A moment bootstrap for the t–J model on the hexagonal close-packed lattice at n = 5/8

Spin-½ electrons move on an infinite three-dimensional lattice with sites A and B in each cell, and the operators c are projected so that no site is doubly occupied. Each cell's bonds, with the far end's cell offset in brackets, are of two types:
  α: A–B, B–A(1,0,0), B–A(0,1,0), B–A(0,0,1), B–A(1,0,1), B–A(0,1,1)
  β: A–A(1,0,0), B–B(1,0,0), A–A(0,1,0), B–B(0,1,0), A–A(1,−1,0), B–B(1,−1,0)
Each site has twelve bonds.

  H = Σ_bonds [−t T_ij + J(S_i·S_j − (1/4) n_i n_j)],

with T_ij = Σ_σ (c†_iσ c_jσ + h.c.), n_i = n_i↑ + n_i↓ and S_i the spin at i. Here t = −1 and J = 1. There are n = 5/8 electrons per site, or 5/4 per cell, and e is the ground-state energy per site. Which families of operators raise the lower bound on e most?

Bounds on e are rounded outwards (lower ones down, upper ones up), and a tiny safety margin can shift even round values. Gaps and percentages come from the rounded bounds.

For any operators O_a, the matrix ⟨O_a† O_b⟩ is positive semidefinite. The expectation values (moments) of a ground state averaged over the symmetries of H obey this. So the least energy of all symmetric moments that do, and that have the given density, is a lower bound, which a sum of squares certifies. Sites are named by position, so B100 is site B of cell (1,0,0). The equation of motion
  [c↑(A111), H] = [c↑(B010) + c↑(A011) + c↑(B011) + c↑(A021) + c↑(B100) + c↑(A101) + c↑(B101) + c↑(B110) + c↑(B111) + c↑(A121) + c↑(A201) + c↑(A211)] − 0.25 [n(B010) + n(A011) + n(B011) + n(A021) + n(B100) + n(A101) + n(B101) + n(B110) + n(B111) + n(A121) + n(A201) + n(A211)] c↑(A111) + 0.5([S(B010) + S(A011) + S(B011) + S(A021) + S(B100) + S(A101) + S(B101) + S(B110) + S(B111) + S(A121) + S(A201) + S(A211)]·σ c(A111))↑ − 0.5 n(A111) [c↑(B010) + c↑(A011) + c↑(B011) + c↑(A021) + c↑(B100) + c↑(A101) + c↑(B101) + c↑(B110) + c↑(B111) + c↑(A121) + c↑(A201) + c↑(A211)] + (S(A111)·σ [c(B010) + c(A011) + c(B011) + c(A021) + c(B100) + c(A101) + c(B101) + c(B110) + c(B111) + c(A121) + c(A201) + c(A211)])↑
suggests which O to try, with σ the Pauli matrices.

Positive density matrices on single bonds, kept throughout, give e ≥ −6.0001. At that optimum the amplitudes g = ⟨c†_i↑ c_j↑⟩ around a site have Σg² = 12 × 0.1875² ≈ 0.422, above Pauli's limit ⟨n↑⟩(1 − ⟨n↑⟩) = 0.313 × 0.687 ≈ 0.215. Operators are taken from windows: those of radius 0 and 1, counted in bonds, around the sites A000 B000 A010 B010 A100 B100 A110 B110 hold 8 and 44 sites. Taking as O every c_i and c†_i in the largest window gives −4.6955. That optimum has Σg² = 6 × 0.081² + 6 × 0.077² ≈ 0.075. The site is empty, spin up or spin down with probabilities 0.375, 0.3125 and 0.3125, and Cauchy–Schwarz limits Σg² to 0.375 × 0.3125 ≈ 0.117.

Upper bounds come from trial states. Uncorrelated sites, filled at random, have energy −75/128. A Fermi sea with one fixed spin direction on each site (hardly any net spin) gives e ≤ −1.6143. Separate rods holding 13/24 of the bonds, in matrix-product states of bond dimension 120, give e ≤ −1.6245. A gap is the distance from a lower bound to −1.6245, relative to the energy −75/128 + 1.6245 ≈ 1.0386 gained over the uncorrelated sites.

Each round now tries every remaining family and keeps the best. One-site operators fill the window of radius 1, and the others that of radius 0, which has 18 bonds. Here a pair i, j is a bond; l is two bonds from i; ñ_i = n_i − 2/3. Adjoints and all spin components are included. The 5-site ρ is the density matrix of the sites B000 A001 B001 A011 A101. A ground state also has ⟨[H, O]⟩ = 0, which is tried for number-conserving O of low degree whose equation needs no new moments. Each entry is the rise of the rounded lower bound, in percent of the distance 3.0710 from −4.6955 to the upper bound, and 0 stands for anything under 0.05.
family | new moments at first | round 1 | round 2 | round 3 | round 4
{n_i, S_i, c†_i c_j} | 263 | 49.5 | 0.7 | 0 | 0
c_i c_j | 54 | 0 | 0 | 0 | 0
ñ_i c_j | 182 | 8.3 | 2.1 | kept | kept
S_i c_j | 248 | 61.7 | kept | kept | kept
S_i S_j | 59 | 19.8 | 0 | 0 | 0
c†_i c_l | 43 | 0 | 0 | 0 | 0
S_i c_l | 181 | 18.2 | 1.1 | 1.2 | kept
S_i S_l | 34 | 0 | 0 | 0 | 0
5-site ρ | 85 | 55.1 | 2.0 | 0.6 | 0.4
⟨[H, O]⟩ = 0 | 0 | no equations | no equations | 0 | 0
Most of what 5-site ρ offered in round 1 is also supplied by S_i c_j. Most of what {n_i, S_i, c†_i c_j} offered in round 1 is also supplied by S_i c_j.

In the ladder each row adds to those above it. The last columns are some uncertified means at one optimum. Sums and limits use their unrounded values.
added | moments | largest matrix | seconds for this solve alone | lower bound | gap | T_ij on α | S_i·S_j on α | T_ij on β | S_i·S_j on β | n_i n_j on β | Σg² | its Cauchy–Schwarz limit
bonds only | 7 | 2 | <0.1 | −6.0001 | 421% | −0.750 | −0.188 | −0.750 | −0.188 | 0.250 | 0.422 | 0.117
c_i | 40 | 44 | <0.1 | −4.6955 | 296% | −0.324 | −0.347 | −0.306 | −0.354 | 0.472 | 0.075 | 0.117
S_i c_j | 288 | 80 | 0.4 | −2.8000 | 113% | −0.253 | −0.108 | −0.246 | −0.106 | 0.439 | 0.047 | 0.117
ñ_i c_j | 581 | 116 | 0.7 | −2.7358 | 107% | −0.256 | −0.114 | −0.242 | −0.105 | 0.390 | 0.047 | 0.117
S_i c_l | 785 | 134 | 1 | −2.6981 | 103% | −0.261 | −0.106 | −0.244 | −0.095 | 0.390 | 0.048 | 0.117
5-site ρ | 848 | 134 | 2 | −2.6872 | 102% | −0.260 | −0.104 | −0.246 | −0.096 | 0.382 | 0.048 | 0.117
all the others at once | 1282 | 134 | 4 | −2.6572 | 99% | −0.274 | −0.088 | −0.255 | −0.081 | 0.377 | 0.053 | 0.117
A spin with twelve neighbours has Σ_j S_i·S_j ≥ −3.5. In the row 'c_i', a site holds a spin with probability 0.625, which allows −2.188, yet the sum is −4.207. The later rows respect this to 0.01.

From the bound −2.6872 after round 4, leaving out c_i costs 0.3539; S_i c_j costs 0.2775; S_i c_l costs 0.0292; ñ_i c_j costs 0.0252; 5-site ρ costs 0.0109.

The gap 1.0327 of the best bound splits among the terms of H by the difference of their uncertified means:
term | coefficient per site | mean in the bound | in the best trial state | part of the gap
T_ij on α bonds | 3 | −0.2744 | −0.1099 | 0.494
S_i·S_j on α bonds | 3 | −0.0876 | −0.0212 | 0.199
n_i n_j on α bonds | −0.75 | 0.3729 | 0.3782 | −0.004
T_ij on β bonds | 3 | −0.2548 | −0.1847 | 0.210
S_i·S_j on β bonds | 3 | −0.0813 | −0.0381 | 0.130
n_i n_j on β bonds | −0.75 | 0.3774 | 0.3725 | 0.004

Result: −2.6572 ≤ e ≤ −1.6245, a gap of 99%.